How much frustration a ferromagnet on the bilayer checkerboard lattice survives, J = (−1, J₂, −0.5)

Spins 1/2 sit on the infinite bilayer checkerboard lattice. Its 2D cell has four sites (A1 to A4), and A2(−1,0) is A2 shifted by (−1,0) cells. Each cell's 14 bonds form three symmetry classes:
class 1, J₁ = −1: A1–A2, A1–A2(−1,0), A1–A2(0,1), A1–A2(−1,1), A3–A4, A3–A4(1,0), A3–A4(0,−1), A3–A4(1,−1) (in a layer, making separate nets)
class 2, J₂ > 0: A1–A1(0,1), A2–A2(1,0), A3–A3(1,0), A4–A4(0,1) (in a layer, making chains)
class 3, J₃ = −0.5: A1–A4, A2–A3 (rungs, making dimers)
H = Σ J Sᵢ·Sⱼ counts each bond once, with ħ = 1. Bound J₂*, the largest J₂ at which the fully polarized state is a ground state.

Bounds are rounded outwards (lower ones down, upper ones up). Gaps and percentages come from the printed bounds.

Let p₁, p₂, p₃ average the singlet projector Π = 1/4 − S·S by class. A cell's energy exceeds the polarized state's by 8p₁ − 4J₂p₂ + p₃. Three spins obey aΠ₁₂ + bΠ₂₃ ≥ Π₁₃/(1/a + 1/b) for a, b > 0, like conductances in series. The path A1–A2(0,1)–A1(0,1) spans a class-2 bond. Sharing each ferromagnetic coupling among that path's symmetry copies gives 1 to each of its two class-1 bonds. So J₂* ≥ 1/(2 × 1) = 1/2.

To test a magnon, tilt the spins by small angles proportional to u = 1, 0, 0, 1 on A1, A2, A3, A4, changing sign with each step along the second axis. A bond's Π is then proportional to (Δu)², and by class Σ(Δu)² is 8 × 1² = 8, 2 × 2² = 8 and 0. So J₂* ≤ 8/8 = 1.

Each of these optimized states lies below the polarized one for J₂ over its entry, by interval arithmetic.
state | J₂* ≤
two magnons over 3000 nearby relative positions, with Bloch phases (180°, 180°) per cell | 0.825
three magnons over 9000 nearby relative positions, with Bloch phases (0°, 0°) per cell | 0.818
four magnons over 12000 nearby relative positions, with Bloch phases (0°, 0°) per cell | 0.817

Spread the coefficients of 8p₁ − 4J₂p₂ + p₃ over a cluster to make an operator W, perhaps with added terms whose weights cancel over equivalent places. If W ≥ 0, then summing its symmetry copies shows that no state lies below the polarized one, so J₂* ≥ J₂. Here are six of 48 clusters tried with tuned weights, each the best trade-off of bound and simplicity in its size range, except III, picked as a weaker contrast:
I, a class-1 bond with four of its ten neighbours: A1, A2, A1(0,−1), A2(−1,0), A3, A4
II, A1 with its seven neighbours: A1, A4, A1(0,1), A1(0,−1), A2, A2(−1,0), A2(0,1), A2(−1,1)
III, a tetrahedron with four of its 16 neighbours: A1, A2, A1(0,−1), A2(−1,0), A3, A4, A3(−1,0), A4(0,−1)
IV, a triangle with seven of its 13 neighbours and one further site: A1, A2, A1(0,−1), A2(−1,0), A3, A2(1,0), A4, A4(0,−1), A1(1,0), A1(1,−1), A3(1,0)
V, a class-1 square with nine of its twelve neighbours: A1, A2, A1(1,0), A2(0,1), A1(0,−1), A1(1,−1), A2(1,0), A2(−1,0), A1(0,1), A1(1,1), A2(1,1), A2(−1,1), A3
VI, a class-1 bond with its ten neighbours and two further sites: A1, A2, A1(1,0), A2(0,1), A1(1,−1), A2(−1,1), A1(0,1), A2(1,0), A1(0,−1), A2(−1,0), A3, A4, A1(1,1), A2(1,1)
The table has the best J₂ at which a search by Newton's method certified each, to 0.001, with the number of free weights in brackets.
cluster | sites | equal weights | tuned weights | added pair terms | added four-site terms | gap relative to 0.817 | seconds
I | 6 | 0.445 | 0.544 (3) | 0.544 (4) | 0.544 (10) | 33% | 0.2
II | 8 | 0.571 | 0.604 (2) | none free | none free | 26% | 0.7
III | 8 | 0.544 | none free | none free | none free | 33% | 0.3
IV | 11 | 0.204 | 0.612 (11) | 0.627 (21) | not run | 23% | 4
V | 13 | 0.611 | 0.625 (10) | 0.628 (29) | not run | 23% | 12
VI | 14 | 0.588 | 0.632 (13) | 0.634 (35) | not run | 22% | 31

At J₂ = 0.63, number the sites of VI from 1 to 14 and share out these weights evenly:
Π, class 1, total 8: 0.94 over 1–2; 1.24 over 1–4, 2–3; 1.04 over 1–6, 2–5; 1.51 over 1–10, 2–9; 0.33 over 3–4; 0.92 over 3–8, 4–7; 0.5 over 3–14, 4–13; 0.79 over 5–8, 6–7; 0.63 over 9–10; −0.04 over 11–12; 0.14 over 13–14
Π, class 2, total −2.52: −0.84 over 1–7, 2–8; −0.96 over 1–9, 2–10; −0.41 over 3–5, 4–6; −0.31 over 3–13, 4–14
Π, class 3, total 1: 1 over 1–12, 2–11
Interval Cholesky factorization proves W ≥ 0.0014 outside the polarized multiplet, where it vanishes, so J₂* ≥ 0.63. The table's 0.632 comes from a separate certificate at that J₂, with the weights tuned to seven decimals.

The best lower bound is the table's entry for VI with added pair terms, whose certificate isn't printed. So 0.634 ≤ J₂* ≤ 0.817. Cluster VI closes 42% of the distance from 0.5 to 0.817. The softest single magnon found would put the threshold at 1.000, which the state of four magnons proves too high by at least 0.183.